An image state above a dielectric film

A film of thickness d = 5 and permittivity 3 lies on a substrate of permittivity 9, so v = 0.125/z + 0.09375Σ (−0.25)ⁿ⁻¹/(z + 5n) over n ≥ 1. In atomic units H = −½ d²/dz² + V on the continuum z > 0, with a hard wall at 0 and V = −v. Enclose E, the third level.

Bounds are rounded outwards (lower ones down, upper ones up), and coefficients so as to raise the parabola. Gaps and percentages come from the printed numbers.

Near 0, v ≈ 0.125/z + 0.01674, and far out v ≈ 0.2/z − 0.3/z². Since V ≥ −0.2/z, the Coulomb level with two nodes, n = 3, gives E ≥ −0.2²/(2·3²) = −1/450. V is concave in z², so it lies below the parabola −0.001852 + 0.00000002397z² that touches at z = 160. Its frequency is ω = √0.00000004794, so E ≤ −0.001852 + 5.5ω ≤ −0.000647.

Some values, each from the unrounded v:
z | z·v | V | parabola
2 | 0.148 | −0.0742 | −0.00185
8 | 0.174 | −0.0217 | −0.00185
20 | 0.187 | −0.00936 | −0.00184
40 | 0.193 | −0.00483 | −0.00181
60 | 0.195 | −0.00325 | −0.00177
80 | 0.196 | −0.00245 | −0.00170
100 | 0.197 | −0.00197 | −0.00161
200 | 0.199 | −9.93e-4 | −8.93e-4
400 | 0.199 | −4.98e-4 | 0.00198

Temple's E ≥ ⟨H⟩ − variance/(ρ − ⟨H⟩) needs a floor ρ under all but three levels. Counting nodes in a staircase below V gives ρ = −0.001146.

Lehmann's and Ritz's bounds from z (1 + (α − 0.125)z)exp(−αz), with a geometric sequence of α chosen afresh in each row. The moments (uncertified) are Ritz's, and the variance is that of the mixture with the highest Temple bound. Gaps are relative to the binding at the best upper bound.
functions | first α | ratio | ⟨z⟩ | ⟨v⟩ | variance | lower | upper | gap/binding | seconds, given the α
3 | 0.055 | 1.5 | 71.0 | 0.00415 | 5.3e-8 | −0.001974 | −0.001902 | 0.038 | 0.03
4 | 0.05 | 1.5 | 77.6 | 0.00365 | 6.1e-9 | −0.0019266 | −0.0019188 | 0.0041 | 0.02
5 | 0.05 | 1.5 | 77.8 | 0.00364 | 7.1e-10 | −0.00191978 | −0.00191890 | 4.6e-4 | 0.03
7 | 0.05 | 1.3 | 77.0 | 0.00368 | 1.2e-9 | −0.00191967 | −0.00191920 | 2.4e-4 | 0.04
10 | 0.04 | 1.3 | 76.8 | 0.00368 | 1.9e-11 | −0.0019194822 | −0.0019194721 | 5.3e-6 | 0.04
14 | 0.05 | 1.2 | 76.8 | 0.00368 | 1.8e-13 | −0.001919475392 | −0.001919475325 | 3.5e-8 | 0.06

So −0.001919475392 ≤ E ≤ −0.001919475325. Half of the variance comes from z < 20 with three functions, and from z < 180 with 14. Relative to the binding energy, the earlier lower bound falls short of the best upper one by 16% (Coulomb). The state is bound by about 52.2 meV, 4.1 nm above the wall on average.

Some low levels:
level | parabola | lower | upper
1 | −0.00731 | −0.0136112 | −0.0136111
2 | −0.001558 | −0.0040402 | −0.0040401
3 | −0.000647 | −0.0019195 | −0.0019194
4 | −0.00035 | −0.0011184 | −0.0011182
The first two levels' upper bounds give binding energies in the ratio 3.4, against 4 for 1/z.